The hyperfine ground state of a trapped electron with 80 nuclei

A spin 1/2, S₁, has H = Σ A S₁·I (model values, MHz) with 8 × ¹⁹F (I = 1/2, A = 50), 24 × ³⁹K (I = 3/2, A = 40), 24 × ³⁵Cl (I = 3/2, A = 12) and 24 × ¹⁹F (I = 1/2, A = 6). Bound the lowest energy E₀.

Bounds are rounded outwards (lower ones down, upper ones up), term by term in the sums for δ. Errors come from the printed bounds.

E₀ is at least the sum of the minima of H's parts, and for spins a ≤ b a dot product lies between −a(b+1) and ab. Nucleus by nucleus, E₀ ≥ −8×50×(1/2)×(1/2 + 1) − 24×40×(1/2)×(3/2 + 1) − 24×12×(1/2)×(3/2 + 1) − 24×6×(1/2)×(1/2 + 1) = −1968.

Call the groups' total spins S₂ to S₅. A star of bonds has no sign problem, so by Perron–Frobenius the ground state has each at its largest size, K = 8×1/2 = 4 for S₂, 24×3/2 = 36 for S₃, 24×3/2 = 36 for S₄ and 24×1/2 = 12 for S₅. Lieb–Mattis gives its total spin, S = |4 + 36 + 36 + 12 − 1/2| = 175/2. The collinear state gives E₀ ≤ −(1/2)×(50×4 + 40×36 + 12×36 + 6×12) = −1072, and group by group E₀ ≥ −50×(1/2)×(4 + 1) − 40×(1/2)×(36 + 1) − 12×(1/2)×(36 + 1) − 6×(1/2)×(12 + 1) = −1126.

Slice the couplings into nested layers, each with one coupling to a sum of spins S(…):
  10 S₁·S₂ ≥ −10×(1/2)×(4 + 1) = −25
  28 S₁·S(2,3) ≥ −28×(1/2)×(40 + 1) = −574
  6 S₁·S(2,3,4) ≥ −6×(1/2)×(76 + 1) = −231
  6 S₁·S(2,3,4,5) ≥ −6×(1/2)×(88 + 1) = −267
So E₀ ≥ −1097.

For spin 1/2 and A > 0 the ground state has every group up and the central spin down, mixed with single flip-flops. Its energy is −ΣAK/2 − δ, where the secular equation reads δ = Σ A²K/(2ΣAK + 2δ − A). Here 2ΣAK = 4288 and A²K = 50²×4 = 10000, 40²×36 = 57600, 12²×36 = 5184, 6²×12 = 432. The right side falls with δ, so upper and lower bounds alternate, starting from half the largest A:
  δ ≤ 25 gives δ ≥ 10000/4288 + 57600/4298 + 5184/4326 + 432/4332 ≥ 2.33 + 13.4 + 1.19 + 0.09 = 17.01
  δ ≥ 17.01 gives δ ≤ 10000/4272.02 + 57600/4282.02 + 5184/4310.02 + 432/4316.02 ≤ 2.35 + 13.46 + 1.21 + 0.11 = 17.13
So E₀ ≥ −(4288/4 + 17.13) = −1089.13, and E₀ ≤ −1089.01.

From above, couple spins of sizes a and b to c (a ⊗ b → c), step by step. In a coupled state Sᵢ acts as gᵢS(X) (projection theorem), with g = 1 at first. Joining X to Y adds the energy G times the product S(X)·S(Y), where G = Σ A gᵢgⱼ over the bonds between them:
  Align S(2,3) to 40: g = 1/10 for spin 4 and 9/10 for spin 36.
  Align S(4,5) to 48: g = 1/4 for spin 12 and 3/4 for spin 36.
  S₁ with S(2,3), 1/2 ⊗ 40 → 79/2: product (1599.75 − 0.75 − 1640)/2 = −20.5, G = 50×(1/10) + 40×(9/10) = 41, energy −840.5; g scales by (0.75 − 20.5)/1599.75 = −1/81 and 82/81.
  S(1,2,3) with S(4,5), 79/2 ⊗ 48 → 175/2: product (7743.75 − 1599.75 − 2352)/2 = 1896, G = 12×(−1/81)×(3/4) + 6×(−1/81)×(1/4) = −7/54, energy −2212/9.
So E₀ ≤ −840.5 − 2212/9 = −19553/18, with S = 175/2.

Diagonalizing 5 states certifies −1089.095 ≤ E₀ ≤ −1089.094 MHz. Measured from the upper end, and relative to the 17.094 that it gains below the collinear state, the errors are 5142% for nuclei, 216% for groups, 46% for layers, 0.21% for δ's lower bound on E₀ and 16% for the coupled state. At total Sᶻ = 175/2, ⟨Sᶻ⟩ ≈ −0.492 for S₁, 3.999 for S₂, 35.994 for S₃, 35.999 for S₄ and 12.000 for S₅.